CH₂⁷⁺ as a scalene triangle: a lower bound from the local energy of a combination of Slater functions

An electron moves around these fixed nuclei, with positions (x, y, z) in bohr:
  1: charge 6 at (0, 0, 0)
  2: charge 1 at (−0.78, −0.3, 0)
  3: charge 1 at (0.57, −0.33, 0)
E is the ground-state energy. In atomic units, without the constant repulsion between the nuclei, H = −∇²/2 + V, where V is the sum over the nuclei of −(charge)/(distance from the nucleus). Write Δ for ∇².
A variational calculation with many Gaussians gives E ≈ −20.720 (computed). The task is to prove a lower bound without a basis set.

Terms that are alike share a coefficient, and are written as sums:
  Σ is over all the nuclei
  Σ_A is over nucleus 1
  Σ_B is over nucleus 2
  Σ_C is over nucleus 3
  Σ_K is over the pair (1, 3), 0.66 apart
  Σ_L is over the pair (1, 2), 0.84 apart
  Σ_M is over the pair (2, 3), 1.4 apart
Inside a sum, a is the electron's distance from the first nucleus and b from the second. So |∇a| = 1 and Δa = 2/a, and c = ∇a·∇b is the cosine of the angle between the directions to the two nuclei. Also r² = x² + y² + z².

For a positive function P, which may have cusps but no kink across a surface, the local energy of φ = P is
  W = Hφ/φ = V − ΔP/(2P).
For any state ψ, integration by parts gives ⟨ψ|H − W|ψ⟩ = ∫|∇ψ − ψ∇φ/φ|²/2 ≥ 0, so E ≥ inf W (Barta's inequality). If P is a linear combination of fixed functions, W ≥ a given bound is one linear constraint on the coefficients for each point, so the best bound comes from linear programs, and needs no integrals. Only a few constraints are active. Adding a multiple of f to P changes W at the rate ((V − W)f − Δf/2)/P. The sum of these rates, weighted by the active constraints' Lagrange multipliers, is the rate at which the best bound starts to change, so it gives the coefficient's sign. The exception is an f that outgrows P far away, as a negative coefficient would then make P negative. Limits are for ε → 0⁺. Where W diverges, the constraint is that its leading coefficient is not negative, and the rates are those of that coefficient. The rates use the printed coefficients. Multipliers and optimized values are only computed. The multipliers add up to 1, apart from those where W diverges, and negligible ones are left out. “Proved” means that P > 0 and W ≥ the bound were verified for all configurations by interval arithmetic on boxes, with 1/r as a coordinate far away, and with each pole bounded through its coefficient. Proved bounds are rounded down, and the gaps and their percentages come from the bounds and E as printed.

Far away, W tends to −k²/2 if P falls off as exp(−kr), so the bound can only approach E if k ≤ √(−2E) ≈ 6.44. Start with equal orbitals on all the nuclei, P = Σ(exp(−5.7a)). At a nucleus, W has a pole with coefficient 5.7/P minus the charge. For one nucleus of each kind:
  nucleus 1: P ≈ 1.032, coefficient −0.477
  nucleus 2: P ≈ 1.009, coefficient 4.649
  nucleus 3: P ≈ 1.024, coefficient 4.566
A negative pole leaves W unbounded below, so this gives no bound.

Each new term comes from a scan of simple ones, with exponents and constants sized from the variational calculation. Every candidate in turn is added, with all the coefficients roughly optimized, and is set aside if that fails or makes them very large. One of the rest is picked by how close its bound comes to the computed E, with a penalty for a long formula. The other candidates shown are sampled afterwards, favouring those that gain, but leaving out any that beat it or nearly tie. Pairs of the candidates shown are tried too, though some may be skipped. A pair is kept only if it looks clearly better than those tried that include the term picked and have no tiny coefficient. The search also tries dropping a term that it added earlier. These tries are reported only when they are adopted.

Round 1. About 130 candidates are tried for a term βf, including these:
  f = exp(−5.7√(0.1 + r²)), Δf = (32.49r²/(0.1 + r²) + 5.7r²/((0.1 + r²)√(0.1 + r²)) − 17.1/√(0.1 + r²)) exp(−5.7√(0.1 + r²)).
  f = exp(−5.7√(0.05 + r²)), Δf = (32.49r²/(0.05 + r²) + 5.7r²/((0.05 + r²)√(0.05 + r²)) − 17.1/√(0.05 + r²)) exp(−5.7√(0.05 + r²)).
  f = Σ_A(exp(−5.7a)/(0.5 + a)), Δf = Σ_A((−11.4/(a(0.5 + a)) + 32.49/(0.5 + a) − 2/(a(0.5 + a)²) + 11.4/(0.5 + a)² + 2/(0.5 + a)³) exp(−5.7a)).
  f = Σ_A(exp(−10a)), Δf = Σ_A((100 − 20/a) exp(−10a)).
With all the coefficients optimized again:
  f | best β | bound
  exp(−5.7√(0.1 + r²)) | −0.50 | −25.4
  exp(−5.7√(0.05 + r²)) | −0.29 | −25.5
  Σ_A(exp(−5.7a)/(0.5 + a)) | 0.35 | −24.1
  Σ_A(exp(−10a)) | 0.16 | −24.8
Keep Σ_A(exp(−5.7a)/(0.5 + a)), so that P = Σ(exp(−5.7a)) + β Σ_A(exp(−5.7a)/(0.5 + a)).
With β = 0.3, E ≥ −24.2 is proved, which leaves a gap of 3.5 to the computed E.
At the optimum, the active constraint is:
  (1) (0.17, −0.12, 0), 0.21 from nucleus 1: multiplier 1

Round 2. About 130 candidates are tried for a term γf, including these:
  f = Σ_K(b² exp(−5.7a)), Δf = Σ_K((6 − 11.4b²/a + 32.49b² − 22.8bc) exp(−5.7a)). It outgrows P far away, so γ ≥ 0.
  f = Σ_L(exp(−2.85a − 2.85b)/(a + b)), Δf = Σ_L((−5.7/(a(a + b)) − 5.7/(b(a + b)) + 16.245(1 + c)/(a + b) − 2/(a(a + b)²) − 2/(b(a + b)²) + 11.4(1 + c)/(a + b)² + 4(1 + c)/(a + b)³) exp(−2.85a − 2.85b)).
  f = Σ_C(exp(−5.7a)), Δf = Σ_C((32.49 − 11.4/a) exp(−5.7a)).
  f = y² exp(−10√(0.1 + r²)), Δf = (2 + 100r²y²/(0.1 + r²) + 10r²y²/((0.1 + r²)√(0.1 + r²)) − 70y²/√(0.1 + r²)) exp(−10√(0.1 + r²)).
  f = Σ_K(exp(−4.56a − 1.14b)), Δf = Σ_K((−9.12/a − 2.28/b + 1.2996(17 + 8c)) exp(−4.56a − 1.14b)).
  f = Σ_A(a² exp(−5.7a)), Δf = Σ_A((6 − 34.2a + 32.49a²) exp(−5.7a)). It outgrows P far away, so γ ≥ 0.
With all the coefficients optimized again:
  f | rate at (1) | best γ | bound
  Σ_K(b² exp(−5.7a)) | −4.4 | no gain (meaning under about 1% of what is left to gain)
  Σ_L(exp(−2.85a − 2.85b)/(a + b)) | −0.63 | −0.14 | −24.0
  Σ_C(exp(−5.7a)) | −1.7 | −0.98 | −22.3
  y² exp(−10√(0.1 + r²)) | −0.0026 | no gain
  Σ_K(exp(−4.56a − 1.14b)) | 4.7 | 0.31 | −23.0
  Σ_A(a² exp(−5.7a)) | −0.29 | no gain
Keep Σ_C(exp(−5.7a)), so that P = Σ(exp(−5.7a)) + β Σ_A(exp(−5.7a)/(0.5 + a)) + γ Σ_C(exp(−5.7a)).
With γ = −0.98 and β = 0.13, E ≥ −22.36 is proved, which leaves a gap of 1.6.
At the optimum, the active constraints are:
  (1) (−0.24, −0.11, 0), 0.26 from nucleus 1: multiplier 0.76
  (2) (−0.08, −0.05, 0), 0.094 from nucleus 1: multiplier 0.23
  (3) (0.39, −0.24, 0), 0.20 from nucleus 3: multiplier 0.01

Round 3. About 130 candidates are tried for a term δf, including these:
  f = y exp(−10√(0.1 + r²)), Δf = (100r²y/(0.1 + r²) + 10r²y/((0.1 + r²)√(0.1 + r²)) − 50y/√(0.1 + r²)) exp(−10√(0.1 + r²)).
  f = Σ_C(a² exp(−5.7a)), Δf = Σ_C((6 − 34.2a + 32.49a²) exp(−5.7a)). It outgrows P far away, so δ ≥ 0.
  f = Σ_B(exp(−5.7a)), Δf = Σ_B((32.49 − 11.4/a) exp(−5.7a)).
  f = Σ_M(a² exp(−5.7b)), Δf = Σ_M((6 − 11.4a²/b + 32.49a² − 22.8ac) exp(−5.7b)). It outgrows P far away, so δ ≥ 0.
  f = Σ_B(a exp(−10a)), Δf = Σ_B((2/a − 40 + 100a) exp(−10a)).
  f = Σ_M(a exp(−5.7b)), Δf = Σ_M((2/a − 11.4a/b + 32.49a − 11.4c) exp(−5.7b)). It outgrows P far away, so δ ≥ 0.
With all the coefficients optimized again:
  f | rates at (1), (2), (3) | weighted sum | best δ | bound
  y exp(−10√(0.1 + r²)) | −0.19, −0.067, −0.084 | −0.16 | −1.9 | −22.14
  Σ_C(a² exp(−5.7a)) | −0.068, −0.51, −0.29 | −0.17 | no gain
  Σ_B(exp(−5.7a)) | −1.2, −1.0, −0.11 | −1.1 | −0.99 | −21.65
  Σ_M(a² exp(−5.7b)) | −0.35, −0.93, 23 | −0.25 | no gain
  Σ_B(a exp(−10a)) | −0.13, −0.042, −0.0032 | −0.11 | −7.0 | −21.95
  Σ_M(a exp(−5.7b)) | −0.39, −1.1, 43 | −0.12 | no gain
Keep Σ_B(exp(−5.7a)), so that P = Σ(exp(−5.7a)) + β Σ_A(exp(−5.7a)/(0.5 + a)) + γ Σ_C(exp(−5.7a)) + δ Σ_B(exp(−5.7a)).
With δ = −0.98, γ = −0.95 and β = 0.11, E ≥ −21.67 is proved, which leaves a gap of 0.95.
At the optimum, the active constraints are:
  (1) (0.29, −0.18, 0), 0.32 from nucleus 3: multiplier 0.66
  (2) (0.06, −0.06, 0), 0.085 from nucleus 1: multiplier 0.34

Round 4. So far k = 5.7. Try other values in P = Σ(exp(−ka)) + β Σ_A(exp(−ka)/(0.5 + a)) + γ Σ_C(exp(−ka)) + δ Σ_B(exp(−ka)), optimizing the coefficients for each:
  k = 4.6: set aside (meaning that the optimization failed, or made a coefficient far larger)
  k = 5.1: −22.07
  k = 5.6: −21.68
  k = 5.7: −21.65
  k = 6: −21.99
  k = 6.4: −22.71
So k stays at 5.7.

Round 5. About 130 candidates are tried for a term ηf, including these:
  f = z² exp(−5.7√(0.1 + r²))/(0.1 + r²), Δf = (2/(0.1 + r²) − 39.9z²/((0.1 + r²)√(0.1 + r²)) − 14z²/(0.1 + r²)² + 32.49r²z²/(0.1 + r²)² + 28.5r²z²/((0.1 + r²)²√(0.1 + r²)) + 8r²z²/(0.1 + r²)³) exp(−5.7√(0.1 + r²)).
  f = Σ_L(exp(−5a − 5b)), Δf = Σ_L((−10/a − 10/b + 50 + 50c) exp(−5a − 5b)).
  f = Σ_K(exp(−5.7a)/(0.2 + b)), Δf = Σ_K((−11.4/(a(0.2 + b)) + 32.49/(0.2 + b) − 2/(b(0.2 + b)²) + 11.4c/(0.2 + b)² + 2/(0.2 + b)³) exp(−5.7a)).
  f = y² exp(−10√(0.1 + r²)).
With all the coefficients optimized again:
  f | rates at (1), (2) | weighted sum | best η | bound
  z² exp(−5.7√(0.1 + r²))/(0.1 + r²) | −1.9, −2.0 | −1.9 | −0.13 | −21.40
  Σ_L(exp(−5a − 5b)) | −0.12, −0.28 | −0.17 | −0.14 | −21.64
  Σ_K(exp(−5.7a)/(0.2 + b)) | 22, 7.1 | 17 | 0.028 | −21.34
  y² exp(−10√(0.1 + r²)) | 0.0212, −0.0422 | −0.00036 | no gain
Keep Σ_K(exp(−5.7a)/(0.2 + b)), so that P = Σ(exp(−5.7a)) + β Σ_A(exp(−5.7a)/(0.5 + a)) + γ Σ_C(exp(−5.7a)) + δ Σ_B(exp(−5.7a)) + η Σ_K(exp(−5.7a)/(0.2 + b)).
With η = 0.03, δ = −0.98, γ = −0.98 and β = 0.15, E ≥ −21.35 is proved, which leaves a gap of 0.63.
At the optimum, the active constraints are:
  (1) (−0.09, −0.1, 0), 0.13 from nucleus 1: multiplier 0.91
  (2) (0.34, −0.24, 0), 0.25 from nucleus 3: multiplier 0.06
  (3) (−0.5, −0.21, 0), 0.29 from nucleus 2: multiplier 0.03

Round 6. About 130 candidates are tried for a term ζf, including these:
  f = Σ_L(a exp(−5.7b)), Δf = Σ_L((2/a − 11.4a/b + 32.49a − 11.4c) exp(−5.7b)). It outgrows P far away, so ζ ≥ 0.
  f = Σ_L(exp(−5.7a)/(0.5 + b)), Δf = Σ_L((−11.4/(a(0.5 + b)) + 32.49/(0.5 + b) − 2/(b(0.5 + b)²) + 11.4c/(0.5 + b)² + 2/(0.5 + b)³) exp(−5.7a)).
  f = Σ_L(exp(−5.7a)/(0.2 + b)), Δf = Σ_L((−11.4/(a(0.2 + b)) + 32.49/(0.2 + b) − 2/(b(0.2 + b)²) + 11.4c/(0.2 + b)² + 2/(0.2 + b)³) exp(−5.7a)).
  f = Σ_A(a² exp(−10a)), Δf = Σ_A((6 − 60a + 100a²) exp(−10a)).
With all the coefficients optimized again:
  f | rates at (1), (2), (3) | weighted sum | best ζ | bound
  Σ_L(a exp(−5.7b)) | −0.48, −0.025, −8.9 | −0.71 | no gain
  Σ_L(exp(−5.7a)/(0.5 + b)) | 2.9, −1.5, 9.9 | 2.8 | 0.087 | −21.17
  Σ_L(exp(−5.7a)/(0.2 + b)) | 4.8, −2.3, 23 | 4.9 | 0.052 | −21.18
  Σ_A(a² exp(−10a)) | −0.15, 0.15, 0.020 | −0.13 | −0.76 | −21.24
Keep Σ_L(exp(−5.7a)/(0.5 + b)), so that P = Σ(exp(−5.7a)) + β Σ_A(exp(−5.7a)/(0.5 + a)) + γ Σ_C(exp(−5.7a)) + δ Σ_B(exp(−5.7a)) + η Σ_K(exp(−5.7a)/(0.2 + b)) + ζ Σ_L(exp(−5.7a)/(0.5 + b)).
With ζ = 0.09, η = 0.06, δ = −0.99, γ = −0.99 and β = 0.18, E ≥ −21.18 is proved, which leaves a gap of 0.46.

In all, P = Σ(exp(−5.7a)) + 0.18 Σ_A(exp(−5.7a)/(0.5 + a)) − 0.99 Σ_C(exp(−5.7a)) − 0.99 Σ_B(exp(−5.7a)) + 0.06 Σ_K(exp(−5.7a)/(0.2 + b)) + 0.09 Σ_L(exp(−5.7a)/(0.5 + b))
gives E ≥ −21.18. The gap is 2.2% of the binding energy, −E.